A ring of 24 squares around 2/5 of a flux quantum

· A · B · ·
C D E F · ·
G H ○ I J K
L M ○ ○ N O
P ○ ○ Q R S
T U V W X ·

A flux f = 2/5 threads the hole ○, and the lettered unit squares are field-free, with Neumann walls. Bound the lowest eigenvalue λ₁ of the continuum magnetic Laplacian.

Bounds, including those on the difference between two levels, are rounded outwards (lower ones down, upper ones up). Gaps and that difference come from the printed bounds.

For an upper bound, let ψ have constant modulus, and let its phase change only across the strips from the hole to the outside: E, P, U and V of length 1; GH, LM, NO and QW of length 2; BFI, IJK and QRS of length 3; ADHM of length 4. They cross at right angles in H, I, M and Q, and add like resistors, to Σ1/length = 29/4, so λ₁ ≤ (4π/5)²/(24×29/4) ≤ 0.0364.

From below, split ψ into its means on the squares and a remainder, which costs at least π². That gives 1/λ₁ ≤ 1/a + 1/π², where a is the lowest level of the squares' graph Laplacian, with the phase 4π/5 on TU. Less 0.02, that matrix has these Gaussian pivots:

square | neighbours | diagonal | pivot
A | D | 0.98 | 0.980
B | F | 0.98 | 0.980
C | D G | 1.98 | 1.980
D | A C E H | 3.98 | 2.455
E | D F | 1.98 | 1.573
F | B E I | 2.98 | 1.324
G | C H L | 2.98 | 2.331
H | D G M | 2.98 | 1.708
I | F J | 1.98 | 1.184
J | I K N | 2.98 | 2.135
K | J O | 1.98 | 1.512
L | G M P | 2.98 | 2.354
M | H L | 1.98 | 0.598
N | J O R | 2.98 | 2.344
O | K N S | 2.98 | 1.568
P | L T | 1.98 | 0.987
Q | R W | 1.98 | 1.980
R | N Q S X | 3.98 | 2.833
S | O R | 1.98 | 0.671
T | P U | 1.98 | 0.931
U | T V | 1.98 | 0.906
V | U W | 1.98 | 0.876
W | Q V X | 2.98 | 1.294
X | R W | 1.98 | 0.0023

All 24 are positive, so a > 0.02 and λ₁ ≥ 0.0199. On Crouzeix–Raviart triangles of diameter h:

h | edges | Liu's bound | linear Ritz | gap/Ritz | time
1 | 163 | 0.0223 | 0.0279 | 20% | 30 ms
1/2 | 614 | 0.0236 | 0.0259 | 8.9% | 60 ms
1/4 | 2380 | 0.02428 | 0.02516 | 3.5% | 0.1 s
1/8 | 9368 | 0.02453 | 0.02488 | 1.4% | 0.5 s

Given Liu's bound on a higher level, Lehmann–Goerisch with quartic elements encloses two.

f | graph bound | given | λ₁ | λ₂ | strips' bound
1/10 | 0.00128 | λ₃ ≥ 0.23 | 0.001605 to 0.001606 | 0.1128 to 0.1130 | π²/4350 ≤ 0.00227
1/5 | 0.00513 | λ₃ ≥ 0.254 | 0.006392 to 0.006393 | 0.09586 to 0.09587 | 2π²/2175 ≤ 0.00908
3/10 | 0.0113 | λ₃ ≥ 0.285 | 0.01423 to 0.01424 | 0.07657 to 0.07658 | 3π²/1450 ≤ 0.0205
2/5 | 0.0199 | λ₃ ≥ 0.32 | 0.02470 to 0.02471 | 0.05853 to 0.05854 | 8π²/2175 ≤ 0.0364
9/20 | 0.0248 | λ₃ ≥ 0.339 | 0.03022 to 0.03023 | 0.05105 to 0.05106 | 27π²/5800 ≤ 0.0460
1/2 | 0.0281 | λ₃ ≥ 0.353 | 0.03332 to 0.03333 | 0.04729 to 0.04730 | π²/174 ≤ 0.0568

At f = 1/2 they avoid crossing by 0.0139 to 0.0140, and the lower quartic state has these probabilities, in percent and uncertified:

  · 5.0   · 6.8   ·   ·
4.2 4.7 5.7 6.5   ·   ·
3.4 3.7   ○ 6.5 6.4 6.4
2.2 2.8   ○   ○ 5.8 6.1
0.7   ○   ○ 3.9 4.9 5.6
0.1 0.2 1.3 3.0 4.1   ·